Two-electron density-matrix bounds for phosphine (PH₃), (8e, 7o)

The model geometry is C3v, with these bond lengths in Å: each P–H 1.43. Angle: H1–P–H2 93°. H is the Coulomb Hamiltonian of 8 electrons in the 7 natural orbitals of a ¹A′ CASSCF/cc-pVDZ solution, with 5 inner orbitals (4 a′, 1 a″) kept full. This finite model is defined by its integrals in double precision, and its lower bounds say nothing about the continuum.

Orbitals (Cs labels; main atomic weights):
1 (a′): on P; P 3s 74%, H 1s 13%
2 (a′): σ(P–H); P 3p 69%, H 1s 30%
3 (a′): σ(P–H1); P 3p 46%, H1 1s 35%
4 (a″): σ(P–H2, P–H3); H2/H3 1s 53%, P 3p 46%
5 (a′): σ*(P–H1); P 3p 53%, H1 1s 30%
6 (a″): σ*(P–H2, P–H3); P 3p 53%, H2/H3 1s 46%
7 (a′): σ*(P–H); H 1s 51%, P 3p 24%

The determinant Φ with occupations |2222000⟩ lies at −342.4692 hartree. E is H's lowest singlet eigenvalue, in millihartree (mEh) from there, and −E will be called the correlation energy. How closely does each positivity condition bound E, and what does it forbid?

Energy bounds are rounded outwards (lower ones down, upper ones up). The gaps and percentages that follow come from the printed numbers, and are rounded down where marked ≥.

⟨H⟩ is linear in the one- and two-electron density matrices (the moments), so its minimum under conditions that every state obeys is a lower bound, here certified in interval arithmetic. The minimizing moments are called the optimum. With annihilators a, occupations n = a†a and their total N, ⟨B†B⟩ ≥ 0 for any linear combination B of monomials aa (D), a†a† (Q) or a†a (G). For aaa (T1) or a†aa (T2), the three-electron terms cancel in ⟨B†B + BB†⟩ ≥ 0. The moments are spin-invariant, and obey the sum rules ⟨X(N − 8)⟩ = ⟨XS_z⟩ = 0 for X = 1 or a†a. So the 8 electrons form 10 singlet and 18 triplet pairs, and the 6 holes 6 and 9. The 365 distinct moments fill blocks of these sizes.
operators | A′ | A″
D, Q, spin 0 | 18 | 10
D, Q, spin 1 | 11 | 10
G, spin 0 | 29 | 20
G, spin 1 | 29 | 20
T1, spin 1/2 | 60 | 52
T1, spin 3/2 | 15 | 20
T2, spin 1/2 | 185 | 158
T2, spin 3/2 | 75 | 72

H couples Φ by V = 85 mEh to a function with occupations |2202200⟩ that lies Δ = 1142 above it, so those two alone reach about Δ/2 − √(V² + Δ²/4) = −6.3. Full CI (260 ¹A′ functions) gives a state Ψ with the leading weights |2222000⟩ 0.959, |2202200⟩ 0.0055, |2220020⟩ 0.0055, |2112101⟩ 0.0037, |2121011⟩ 0.0037, |2211110⟩ 0.0029 and occupations 1.994, 1.980, 1.972, 1.972, 0.031, 0.031, 0.021. Ψ proves E ≤ −51.0444 and is numerically exact, so a lower bound's gap to that is its own slack. Among cheaper upper bounds, CISD (51 functions) gives −49.66, CISDT (134 functions) gives −49.79 and CISDTQ (222 functions) gives −51.0346.

In the ladder, Pauli caps each spin orbital at one electron. An eigenvalue is the least value of a condition's mean square over B with coefficients of norm 1, and the last column has those below −10⁻⁵ of the next two conditions, at each optimum.
conditions | E ≥ | gap | gap over −E | seconds | eigenvalues
D | −2826 | 2774.9556 | 5436% | 0.05 | Q −1.9, G −5.8
D+Pauli | −1891 | 1839.9556 | 3605% | 0.06 | Q −1.0, G −3.3
DQ | −95.2 | 44.1556 | 87% | 0.06 | G −0.19, T1 −0.038
DG | −67.11 | 16.0656 | 31% | 0.09 | Q −0.036, T1 −0.028
DQG | −57.50 | 6.4556 | 13% | 0.08 | T1 −0.0054, T2 −0.0069
DQG+T1 | −53.026 | 1.9816 | 3.9% | 0.2 | T2 −0.0025
DQG+T2 | −51.0899 | 0.0455 | 0.089% | 1.1 | –
DQG+T1+T2 | −51.0894 | 0.0450 | 0.088% | 1.2 | –

D alone lets orbital 1 [on P] hold 3.10 electrons, and Pauli closes 34% of the D gap.

The D+Pauli optimum violates Q, for example on orbital 1 [on P]. For B = a†₁↑a†₁↓, B†B = (1−n₁↑)(1−n₁↓) = 1 − n₁↑ − n₁↓ + n₁↑n₁↓ has the mean 0.002 in Ψ, but −0.624 in that optimum. In all, Q closes 98% of the D+Pauli gap. Imposing this inequality alone gives E ≥ −1869, or 1.2% of the gain from Q.

The DQ optimum violates G, for example on orbitals 3 [σ(P–H1)] and 5 [σ*(P–H1)]. Take B₁ = a†₅↓a₃↓ and B₂ = a†₃↑a₅↑.
rounded mean of | Ψ | DQ
B₁†B₁ = n₃↓(1−n₅↓) = n₃↓ − n₃↓n₅↓ | 0.979 | 0.961
B₂†B₂ = (1−n₃↑)n₅↑ = n₅↑ − n₃↑n₅↑ | 0.009 | 0.004
B₁†B₂ = a†₃↓a₅↓a†₃↑a₅↑ = a†₃↑a†₃↓a₅↓a₅↑ | −0.074 | −0.122
In the last column the cross term's size exceeds the Cauchy–Schwarz limit √(0.961×0.004) = 0.062. For B = B₁ + 6B₂, ⟨B†B⟩ = 0.961 + 36×0.004 − 12×0.122 = −0.359, against 0.415 in Ψ. In all, G closes 85% of the DQ gap. Imposing this 2×2 block alone gains next to nothing. All of G on these 2 orbitals gives E ≥ −94.7, or 1.3% of the gain from G.

The DG optimum violates Q, for example on orbital 2 [σ(P–H)]. For B = a†₂↑a†₂↓, B†B = (1−n₂↑)(1−n₂↓) = 1 − n₂↑ − n₂↓ + n₂↑n₂↓ has the mean 0.004 in Ψ, but −0.005 in that optimum. In all, Q closes 60% of the DG gap. Imposing this inequality alone gives E ≥ −67.05, or 0.6% of the gain from Q.

The DQG optimum violates T1, for example on orbitals 1 [on P], 2 [σ(P–H)], 3 [σ(P–H1)], 5 [σ*(P–H1)] and 7 [σ*(P–H)]. Take B₁ = a₇↑a₃↑a₁↑, B₂ = a₅↑a₃↑a₂↑ and B₃ = a₇↑a₃↑a₂↑ (braces are anticommutators).
rounded mean of | Ψ | DQG
{B₁†, B₁} = n₁↑n₃↑n₇↑ + (1−n₁↑)(1−n₃↑)(1−n₇↑) = 1 − n₁↑ − n₃↑ − n₇↑ + n₁↑n₃↑ + n₁↑n₇↑ + n₃↑n₇↑ | 0.0065 | 0.0055
{B₂†, B₂} = n₂↑n₃↑n₅↑ + (1−n₂↑)(1−n₃↑)(1−n₅↑) | 0.0034 | 0.0025
{B₃†, B₃} = n₂↑n₃↑n₇↑ + (1−n₂↑)(1−n₃↑)(1−n₇↑) | 0.0039 | 0.0021
{B₁†, B₂} = [n₃↑ + (1−n₃↑)]a†₁↑a†₇↑a₅↑a₂↑ = a†₁↑a†₇↑a₅↑a₂↑ | 0.0000 | 0.0000
{B₁†, B₃} = [n₃↑n₇↑ − (1−n₃↑)(1−n₇↑)]a†₁↑a₂↑ = −(1 − n₃↑ − n₇↑)a†₁↑a₂↑ | −0.0015 | −0.0030
{B₂†, B₃} = [n₂↑n₃↑ − (1−n₂↑)(1−n₃↑)]a†₅↑a₇↑ = −(1 − n₂↑ − n₃↑)a†₅↑a₇↑ | 0.0024 | 0.0026
For B = B₁ − B₂ + 2B₃, the last column gives ⟨B†B + BB†⟩ = 0.0055 + 0.0025 + 4×0.0021 − 2×0.0000 − 4×0.0030 − 4×0.0026 = −0.0060, against 0.0099 in Ψ. In all, T1 closes 69% of the DQG gap. Imposing this 3×3 block alone gives E ≥ −57.45, or 1.1% of the gain from T1. All of T1 on these 5 orbitals gives E ≥ −56.84, or 15% of that gain.

The DQG optimum violates T2, for example on orbitals 1 [on P], 2 [σ(P–H)] and 7 [σ*(P–H)]. Take B₁ = a†₂↓a₇↑a₁↑ and B₂ = a†₁↓a₇↑a₁↑.
rounded mean of | Ψ | DQG
{B₁†, B₁} = n₁↑(1−n₂↓)n₇↑ + (1−n₁↑)n₂↓(1−n₇↑) = n₂↓ − n₁↑n₂↓ + n₁↑n₇↑ − n₂↓n₇↑ | 0.0053 | 0.0064
{B₂†, B₂} = n₁↑(1−n₁↓)n₇↑ + (1−n₁↑)n₁↓(1−n₇↑) | 0.0013 | 0.0010
{B₁†, B₂} = −[n₁↑n₇↑ − (1−n₁↑)(1−n₇↑)]a†₁↓a₂↓ = (1 − n₁↑ − n₇↑)a†₁↓a₂↓ | 0.0021 | 0.0034
In the last column the cross term's size exceeds the Cauchy–Schwarz limit √(0.0064×0.0010) = 0.0025. For B = B₁ − 2B₂, ⟨B†B + BB†⟩ = 0.0064 + 4×0.0010 − 4×0.0034 = −0.0032, against 0.0021 in Ψ. In all, T2 closes 99.3% of the DQG gap. Imposing this 2×2 block alone gives E ≥ −57.45, or 0.8% of the gain from T2. All of T2 on these 3 orbitals gives E ≥ −57.35, or 2.3% of that gain.

The DQG+T1 optimum violates T2, for example on orbitals 5 [σ*(P–H1)], 6 [σ*(P–H2, P–H3)] and 7 [σ*(P–H)]. Take B₁ = a†₆↓a₆↑a₅↑ and B₂ = a†₇↓a₇↑a₅↑.
rounded mean of | Ψ | DQG+T1
{B₁†, B₁} = n₅↑n₆↑(1−n₆↓) + (1−n₅↑)(1−n₆↑)n₆↓ = n₆↓ + n₅↑n₆↑ − n₅↑n₆↓ − n₆↑n₆↓ | 0.003139 | 0.002590
{B₂†, B₂} = n₅↑n₇↑(1−n₇↓) + (1−n₅↑)(1−n₇↑)n₇↓ | 0.003145 | 0.002368
{B₁†, B₂} = [n₅↑ + (1−n₅↑)]a†₆↑a†₇↓a₇↑a₆↓ = a†₆↑a†₇↓a₇↑a₆↓ | −0.003118 | −0.002503
In the last column the cross term's size exceeds the Cauchy–Schwarz limit √(0.002590×0.002368) = 0.002477. For B = B₁ + B₂, ⟨B†B + BB†⟩ = 0.002590 + 0.002368 − 2×0.002503 = −0.000048, against 0.000048 in Ψ. In all, T2 closes 98% of the DQG+T1 gap. Imposing this 2×2 block alone gains next to nothing. All of T2 on these 3 orbitals gives E ≥ −53.020, or 0.3% of the gain from T2.

The optima's moments, here and above, are uncertified. In this selection, n with no arrow counts both spins, and S is an orbital's spin.
rounded mean of | Ψ | DQG+T1+T2 | DQG+T1 | DQG | DQ
n₁ | 1.994 | 1.993 | 1.992 | 1.989 | 1.977
n₂ | 1.980 | 1.980 | 1.977 | 1.978 | 1.964
n₃, n₄ | 1.972 | 1.972 | 1.971 | 1.969 | 1.961
n₅, n₆ | 0.031 | 0.031 | 0.033 | 0.037 | 0.049
n₇ | 0.021 | 0.021 | 0.021 | 0.022 | 0.038
a†₅↑a†₅↓a₃↓a₃↑ | −0.074 | −0.075 | −0.075 | −0.083 | −0.122
a†₅↑a†₅↓a₂↓a₂↑ | −0.035 | −0.035 | −0.031 | −0.028 | −0.042
a†₇↑a†₇↓a₂↓a₂↑ | −0.034 | −0.034 | −0.034 | −0.050 | −0.090
S₅·S₇ | −0.005 | −0.005 | −0.004 | −0.003 | −0.002
S₂·S₃ | −0.004 | −0.004 | −0.005 | −0.003 | −0.008

So −51.0894 ≤ E ≤ −51.0444. CISD provably holds at least 49.66/57.50 ≥ 86.3% of the correlation energy by DQG, and 49.66/51.0894 ≥ 97.2% by DQG+T1+T2.